Two qubits with Heisenberg exchange, and one mode with transverse coupling

With Pauli matrices X, Y, Z and an untruncated oscillator a, in units of a's quantum,
H = 0.5(Z₁ + Z₂) − 0.5(X₁X₂ + Y₁Y₂ + Z₁Z₂) + a†a + X₂(a + a†).
Bound the ground energy E from below, by sums of squares and by constraints on the ground state's moments.

Bounds are rounded outwards (lower ones down, upper ones up). Gaps and percentages come from the printed numbers, unless stated otherwise.

H is real and commutes with Z₁Z₂(−1)^(a†a). A Ritz state with up to 12 quanta gives E ≤ −2.00780352, which is S ≈ 0.508 below the uncoupled level at −1.500. Dropping the square A†A with A = X₂ + a leaves −1 + 0.5(Z₁ + Z₂) − 0.5(X₁X₂ + Y₁Y₂ + Z₁Z₂), so E ≥ −2.5000, a gap of 0.97 S.

Any other squares A†A may be dropped too, if what remains acts on the qubits alone. Letting A combine a, a† and qubit operators of the same symmetry gives −2.0944, closing 82% of that gap. Further terms in A, the best pair first, with the runners-up in brackets:
Z₁Z₂a and Z₁Z₂a†: −2.0317, 95% closed (in their place, the pair with Z₂a would reach about −2.0342 and that with Y₁Y₂a −2.0558).
X₁X₂a and X₁X₂a†: −2.0275, 96% closed (in their place, the pair with Y₁Y₂a would reach about −2.0275 and that with Z₁a −2.0306).
iY₁X₂a and iY₁X₂a†: −2.0245, 97% closed (in their place, the pair with Z₁a would reach about −2.0245 and that with Y₁Y₂a −2.0245).

Pruned and rounded, such a certificate is H = R + Σ Qᵢⱼvᵢ†vⱼ, with Q positive semidefinite and given by its lower triangle:
v = (X₁, X₂, iY₁Z₂, iZ₁Y₂, a, a†, Z₁Z₂a, Z₁Z₂a†),
Q = [0.064; −0.099, 0.675; 0.046, −0.151, 0.064; −0.151, 0.495, −0.099, 0.675; 0.044, 0.399, −0.044, 0.101, 0.463; −0.044, 0.101, −0.044, 0.101, 0, 0.037; −0.044, 0.101, 0.044, 0.399, −0.035, 0, 0.463; −0.044, 0.101, −0.044, 0.101, 0, 0.035, 0, 0.037].
Expanding reproduces H's terms with oscillators, here up to adjoints:
X₂a: 0.399 + 0.101 + 0.399 + 0.101 = 1
a†a: 0.463 + 0.037 + 0.463 + 0.037 = 1
X₁a: 0.044 − 0.044 + 0.044 − 0.044 = 0
iY₁Z₂a: 0.044 − 0.044 + 0.044 − 0.044 = 0
iZ₁Y₂a: −0.101 + 0.101 − 0.101 + 0.101 = 0
Z₁Z₂a†a: −2·0.035 + 2·0.035 = 0
What remains is R = −1.552 + 0.5(Z₁ + Z₂) − 0.104(X₁X₂ − Y₁Y₂) + 0.512Z₁Z₂, whose lowest eigenvalue gives E ≥ −2.064. This short version closes 89% of the first gap.

Allowing every A that is linear in the oscillator is the same as minimizing ⟨H⟩ over moments of degree 2 with all ⟨A†A⟩ ≥ 0, and gives −2.0245. An eigenstate also has ⟨[H, O]⟩ = 0, which that optimum violates. Of the most violated cases, these four gain most, with shares from unrounded bounds:
[H, Z₁X₂a] = −Z₁ + i(Y₁a − Y₂a) − Z₁X₂a + iZ₁Y₂a has the mean −0.12. Imposed alone, it closes 54% of what is left.
[H, iY₁X₂a†a] = i(Y₁a − Y₁a†) + Z₁a†a − Z₂a†a + X₁X₂a†a − Y₁Y₂a†a has the mean −0.24. Imposed alone, it closes 51% of what is left.
[H, X₁X₂a²] = −2X₁a − 2X₁X₂a² + i(X₁Y₂a² + Y₁X₂a²) has the mean 0.20. Imposed alone, it closes 34% of what is left.
[H, X₁Z₂a] = −iX₁Y₂ − i(Y₁a − Y₂a) − X₁Z₂a + iY₁Z₂a − 2i(X₁Y₂a² + X₁Y₂a†a) has the mean −0.12. Imposed alone, it closes 23% of what is left.
A ground state has ⟨O†[H, O]⟩ ≥ 0 as well, since O cannot lower its energy. One case limits the fourth moment:
O = a²: ⟨2X₂a†²a + 2a†²a²⟩ ≤ 0.

In the table O runs over the products whose commutator fits the degree, and ⟨Oᵢ†[H, Oⱼ]⟩ is a positive matrix.
constraints | moments | lower bound | gap/S | time
degree 2: squares | 27 | −2.0245 | 0.033 | 20 ms
and [H, O] | 27 | −2.00868 | 0.0017 | 20 ms
and O†[H, O] | 27 | −2.00845 | 0.0013 | 70 ms
degree 4: squares alone | 65 | −2.0245 | 0.033 | 50 ms
and O†[H, O] for O = a² | 65 | −2.0089 | 0.0022 | 30 ms
and [H, O] | 65 | −2.007891 | 1.7e-4 | 30 ms
and O†[H, O] | 65 | −2.00780362* | 2.0e-7 | 0.2 s
*Proved, but the solver was too inaccurate to tell whether these constraints give more.
Squares of degree 4 alone gain nothing, as their quartic terms cannot cancel. The solver's residuals are bounded with the ground state's ‖aᵏψ‖ ≤ 1, which follows from taking those powers for O. Maximizing ⟨H⟩ under the last row's constraints gives E ≤ −2.0078034 with no trial state.

With ⟨H⟩ held below the Ritz bound, the sixth row encloses these moments of the equal mixture of ground states:
moment | first row's optimum (uncertified) | proved
⟨Z₁⟩ | −0.931 | [−0.9182, −0.9178]
⟨Z₂⟩ | −0.589 | [−0.602, −0.599]
⟨X₁X₂⟩ | 0.311 | [0.310, 0.312]
⟨Y₁Y₂⟩ | −0.031 | [−0.0064, −0.0060]
⟨Z₁Z₂⟩ | 0.558 | [0.558, 0.561]
⟨X₂a⟩ | −0.723 | [−0.672, −0.669]
⟨a²⟩ | 0.723 | [0.669, 0.672]
⟨a†a⟩ | 0.600 | [0.524, 0.527]